A correlation in the four-state Potts antiferromagnet on the square–hexagon–dodecagon lattice

The infinite square–hexagon–dodecagon lattice has sites A to L in each cell (x,y). The bonds are A–B, A–C, A–L(0,−1), B–D, B–K(1,−1), C–D, C–E, D–F, E–G, E–H, F–I, F–J, G–J(−1,0), G–K, H–I, H–K, I–L, J–L and their translates, where a bare letter means cell 0. Each site has one of the colours a, b, c, d, and δᵢⱼ is 1 for equal colours and 0 otherwise. The Boltzmann weight has a factor (1/10)^δᵢⱼ for each bond. Bound ⟨δᵢⱼ⟩ on sites I and L, averaged over the lattice's symmetries, in any periodic Gibbs state.

Bounds are rounded outwards (lower ones down, upper ones up), and the gaps between them come from the printed numbers.

Averaging over lattice symmetries and permuting the colours keeps a state Gibbs. In a Gibbs state any finite set of free sites has Boltzmann probabilities given its boundary (the Dobrushin–Lanford–Ruelle equations), but the boundary's distribution is unknown. So any quantity's average lies between its least and greatest conditional mean, and terms that average to zero by symmetry may be added to it first. The tables give these conditional means, with one boundary state for each distinct row of means, and in each ⟨X⟩ is the wanted average.

Let site 0 = A be free, with the boundary 1 = B, 2 = C, 3 = L(0,−1). Take X = δ₀₂.
boundary | odds a:b:c:d | X
aaa | 1:1000:1000:1000 | 1/3001
aab | 1:10:100:100 | 1/211
aba | 1:10:100:100 | 10/211
abc | 1:1:1:10 | 1/13
X is least at aaa, so ⟨X⟩ ≥ 1/3001. X is greatest at abc, so ⟨X⟩ ≤ 1/13.

Let sites 0 = A and 1 = C be free, with the boundary 2 = B, 3 = L(0,−1), 4 = D, 5 = E. Take X = δ₀₁.
boundary | X
aaaa | 0.047
aaab | 0.044
aabb | 0.028
aabc | 11/503
abab | 101/1511
abac | 1/31
abcd | 1/112
X is least at abcd, so ⟨X⟩ ≥ 1/112. X is greatest at abab, so ⟨X⟩ ≤ 101/1511.

Let sites 0 = A, 1 = B and 2 = C be free, with the boundary 3 = L(0,−1), 4 = D, 5 = K(1,−1), 6 = E. Take X = δ₀₂, Y = δ₀₆, V = δ₂₃ and W = (δ₂₃ + δ₄₅)/2. By symmetry ⟨Y⟩ = ⟨V⟩ and ⟨Y⟩ = ⟨W⟩.
boundary | X | Y | V | W | X − (1/35)(Y − V) + (1/212)(Y − W) | X − (1/18)(Y − V)
aaaa | 0.0444 | 0.0632 | 0.0045 | 0.5022 | 0.041 | 0.041
aaab | 0.042 | 0.421 | 0.060 | 0.530 | 0.031 | 0.022
aaba | 0.0446 | 0.0599 | 0.0045 | 0.0022 | 0.043 | 0.0415
aabb | 0.03422 | 0.53787 | 0.05716 | 0.02858 | 0.023 | 0.008
aabc | 0.047 | 0.360 | 0.062 | 0.031 | 0.040 | 0.030
abaa | 0.034 | 0.054 | 0.057 | 0.029 | 0.034 | 0.034
abab | 0.023 | 0.516 | 0.386 | 0.193 | 0.021 | 0.016
abac | 0.0202 | 0.2995 | 0.5165 | 0.2583 | 0.027 | 0.032
abba | 0.037 | 0.036 | 0.059 | 0.530 | 0.035 | 0.038
abbb | 0.0243 | 0.4906 | 0.3945 | 0.6973 | 0.02058 | 0.019
abbc | 0.0205 | 10/31 | 0.5247 | 0.7624 | 0.024 | 0.032
abca | 0.0397 | 0.0299 | 0.0604 | 0.0302 | 0.041 | 0.041
abcb | 0.0258 | 0.4588 | 0.4009 | 0.2004 | 0.025 | 0.023
abcc | 0.017 | 0.414 | 0.514 | 0.257 | 0.021 | 0.023
abcd | 0.0255 | 0.2714 | 0.5474 | 0.2737 | 0.033 | 0.041
X − (1/35)(Y − V) + (1/212)(Y − W) is least at abbb, so ⟨X⟩ ≥ 0.0205. X − (1/18)(Y − V) is greatest at aaba, so ⟨X⟩ ≤ 0.0415.

Using every such identity gives a linear program for the boundary states' probabilities. Each row below adds one set of free sites, which replaces any that it contains. Gaps are relative to |⟨δᵢⱼ⟩ − 1/4|, the distance from random states, which is 0.221 at the last row's midpoint.
region added | unknowns | ⟨δᵢⱼ⟩ ≥ | ⟨δᵢⱼ⟩ ≤ | gap | time
each single site | 5 | 0.0003 | 0.077 | 35% | 0.01 s
A, C | 11 | 0.018 | 0.066 | 22% | <0.01 s
A, B | 22 | 0.018 | 0.066 | 22% | 0.02 s
L(0,−1), A | 33 | 0.018 | 0.066 | 22% | 0.03 s
A, B, C | 26 | 0.020 | 0.042 | 10% | 0.03 s
A, C, E | 66 | 0.021 | 0.035 | 6.3% | 0.09 s
A, B, C, D | 60 | 0.021 | 0.034 | 5.9% | 0.05 s
A, B, C, D, E | 51 | 0.0262 | 0.0320 | 2.6% | 0.4 s

In row 7, the range is [0.020, 0.042] from one region and its own symmetries alone, the same with identities between single sites and [0.021, 0.034] with those between pairs. The largest shifts, in total variation, that each neighbour alone can cause in a site's distribution sum to as much as 3×9/13 ≈ 2.08, so Dobrushin's criterion does not apply. With the weight (1/10)^(δᵢⱼ) changed to w^(δᵢⱼ), row 7 gives [0.009, 0.018] at w = 1/20, [0.038, 0.055] at w = 1/6 and [0.062, 0.079] at w = 1/4.